Handy–Bessis bounds for a symmetric top in the potential −25 cos θ − 40 cos⁴θ, with M = 2 and K = 2

A symmetric top, whose axis is at an angle θ to a field, has H = J² + V with V = −25 cos θ − 40 cos⁴θ. Energies are in units of the rotational constant B, and leave out the constant (A − B)K². The angular momentum is M = 2 about the field and K = 2 about the axis, and J is not truncated. Bound the lowest level of this sector, E₀.

Bounds, including derived ones, are rounded outwards (lower ones down, upper ones up). Widths and widening factors come from the printed numbers, and keep two significant digits.

Let z = cos θ, with a prime for d/dz. The lowest state has no node, so μₜ = ∫zᵗ Gψ dz, with G = (1 + z)², are the moments of a positive measure. For a test function Gh, (H − E)Gh = GR with
  R = (z² − 1)h″ + (6z − 4)h′ + (−40z⁴ − 25z + 6 − E)h.
At E = E₀, ∫GRψ dz = 0. Taking h = zᵗ gives
  −40μₜ₊₄ − 25μₜ₊₁ + [(t + 2)(t + 3) − E]μₜ − 4tμₜ₋₁ − t(t − 1)μₜ₋₂ = 0
With μ₀ = 1, in terms of E, μ₁, μ₂ and μ₃,
  μ₄ = 0.15 − 0.025E − 0.625μ₁
  μ₅ = −0.1 + 0.3μ₁ − 0.025Eμ₁ − 0.625μ₂
  μ₆ = −0.05 − 0.2μ₁ + 0.5μ₂ − 0.025Eμ₂ − 0.625μ₃
  μ₇ = (−30 + 5E + 77μ₁ − 96μ₂ + 240μ₃ − 8Eμ₃)/320

Their Hankel matrix must be positive, also when weighted by 1 − z². For instance,
  μ₂μ₄ − μ₃² = 0.15μ₂ − 0.025Eμ₂ − 0.625μ₁μ₂ − μ₃² ≥ 0
  μ₄μ₆ − μ₅² = (−28 + 2E + 98μ₁ − 80μ₂ − 26Eμ₂ + E²μ₂ − 150μ₃ + 25Eμ₃ + 56μ₁² + 24Eμ₁² − E²μ₁² + 100μ₁μ₂ − 25Eμ₁μ₂ + 625μ₁μ₃ − 625μ₂²)/1600 ≥ 0
Where that fails, some h has R > 0, which the integral above forbids at E₀. At E = −50,
  h = z² − 1.5z + 0.605
  h′ = 2z − 1.5
  h″ = 2
  R = −40z⁶ + 60z⁵ − 24.2z⁴ − 25z³ + 107.5z² − 116.125z + 37.88
R is positive for −1 < z < 1. As h > 0 too, the local energy E + R/h exceeds E, and E₀ > −50 (Barta).
At E = −43.8,
  h = z⁶ − 3z⁵ + 3.7z⁴ − 2.35z³ + 0.84z² − 0.182z + 0.0246
  h′ = 6z⁵ − 15z⁴ + 14.8z³ − 7.05z² + 1.68z − 0.182
  h″ = 30z⁴ − 60z³ + 44.4z² − 14.1z + 1.68
  R = −40z¹⁰ + 120z⁹ − 148z⁸ + 69z⁷ + 157.2z⁶ − 408.62z⁵ + 405.226z⁴ − 193.63z³ + 41.942z² − 3.3906z + 0.27308
R is positive for −1 < z < 1, with minimum 2.0×10⁻⁴ at z ≈ 0.895. Also h > 0, so E₀ > −43.8.
At E = −40,
  h = −z⁴ − 10z³ + 22z² − 15.8z + 3.95
  h′ = −4z³ − 30z² + 44z − 15.8
  h″ = −12z² − 60z + 44
  R = 40z⁸ + 400z⁷ − 880z⁶ + 657z⁵ + 10z⁴ − 1234z³ + 1847z² − 1036.35z + 200.9
R is positive for −1 < z < 1, with minimum 0.045 at z ≈ 0.905. Here h changes sign at z ≈ 0.700. Kept only where h < 0, so that hR < 0, the test function is a trial state of energy below E, so E₀ < −40.
At E = −43,
  h = −z⁶ + 5z⁴ − 8z³ + 5.43z² − 1.814z + 0.2597
  h′ = −6z⁵ + 20z³ − 24z² + 10.86z − 1.814
  h″ = −30z⁴ + 60z² − 48z + 10.86
  R = 40z¹⁰ − 200z⁸ + 345z⁷ − 332.2z⁶ − 28.44z⁵ + 644.612z⁴ − 799.75z³ + 423.44z² − 101.7025z + 9.1213
R is positive for −1 < z < 1, with minimum 0.0011 at z ≈ 0.947. Here h changes sign at z ≈ 0.593, so E₀ < −43.
The table has the best bounds found as more moments are used, each with an exactly checked h. Diagonalization guides the search for E. The interval's width is relative to the first excitation energy in this sector, E₁ − E₀ ≈ 29.1.

moments up to | matrix size | E₀ | width | seconds
z⁴ | 3 | [−60, 17] | 2.6 | 0.02
z⁶ | 4 | [−49, −23] | 0.89 | 0.02
z⁸ | 5 | [−44.9, −41.0] | 0.13 | 0.02
z¹⁰ | 6 | [−43.73, −43.12] | 0.021 | 0.03
z¹² | 7 | [−43.516, −43.431] | 0.0029 | 0.03
z¹⁴ | 8 | [−43.4847, −43.474] | 3.7×10⁻⁴ | 0.04
z¹⁶ | 9 | [−43.48071, −43.4795] | 4.2×10⁻⁵ | 0.05
z²⁰ | 11 | [−43.4802122, −43.480201] | 3.8×10⁻⁷ | 0.08
z²⁴ | 13 | [−43.4802077, −43.4802076] | 3.4×10⁻⁹ | 0.1

With moments up to z¹⁰: leaving out the matrix weighted by 1 − z² widens the interval to [−322, −22], by a factor of 490.

E₀ is concave in the coefficient of z⁴ in V, with slope ⟨z⁴⟩. The same method gives E₀ ≥ −46.689846 at −44 and E₀ ≥ −40.301872 at −36. The chords to E₀ ≤ −43.4802076 at −40 put ⟨z⁴⟩ in [0.7945, 0.8025], and diagonalization gives 0.7986.

Let E* be the lowest level for M = 3. With test functions (1 − z)^(1/2) (1 + z)^(5/2) h,
  R = (z² − 1)h″ + (8z − 4)h′ + (−40z⁴ − 25z + 12 − E)h
  −40μₜ₊₄ − 25μₜ₊₁ + [(t + 3)(t + 4) − E]μₜ − 4tμₜ₋₁ − t(t − 1)μₜ₋₂ = 0
  μ₄ = 0.3 − 0.025E − 0.625μ₁
  μ₅ = −0.1 + 0.5μ₁ − 0.025Eμ₁ − 0.625μ₂
  μ₆ = −0.05 − 0.2μ₁ + 0.75μ₂ − 0.025Eμ₂ − 0.625μ₃
At E = −25.7,
  h = z⁶ − 3z⁵ + 3.9z⁴ − 2.78z³ + 1.2z² − 0.312z + 0.0427
  h′ = 6z⁵ − 15z⁴ + 15.6z³ − 8.34z² + 2.4z − 0.312
  h″ = 30z⁴ − 60z³ + 46.8z² − 16.68z + 2.4
  R = −40z¹⁰ + 120z⁹ − 156z⁸ + 86.2z⁷ + 142.7z⁶ − 402.12z⁵ + 416.422z⁴ − 220.606z³ + 61.2z² − 8.2459z + 0.45779
R is positive for −1 < z < 1, with minimum 0.0012 at z ≈ 0.833. Also h > 0, so E* > −25.7.
At E = −23.8,
  h = −z⁶ + 3z⁴ − 4z³ + 2.25z² − 0.69z + 0.102
  h′ = −6z⁵ + 12z³ − 12z² + 4.5z − 0.69
  h″ = −30z⁴ + 36z² − 24z + 4.5
  R = 40z¹⁰ − 120z⁸ + 185z⁷ − 203.8z⁶ − 23.4z⁵ + 365.32z⁴ − 367.45z³ + 150.3z² − 26.772z + 1.9116
R is positive for −1 < z < 1, with minimum 0.0065 at z ≈ 0.622. Here h changes sign at z ≈ 0.426, so E* < −23.8.
Moments up to z²⁴ put E* in [−24.7559551, −24.7559548], and E* − E₀ in [18.7242525, 18.7242529].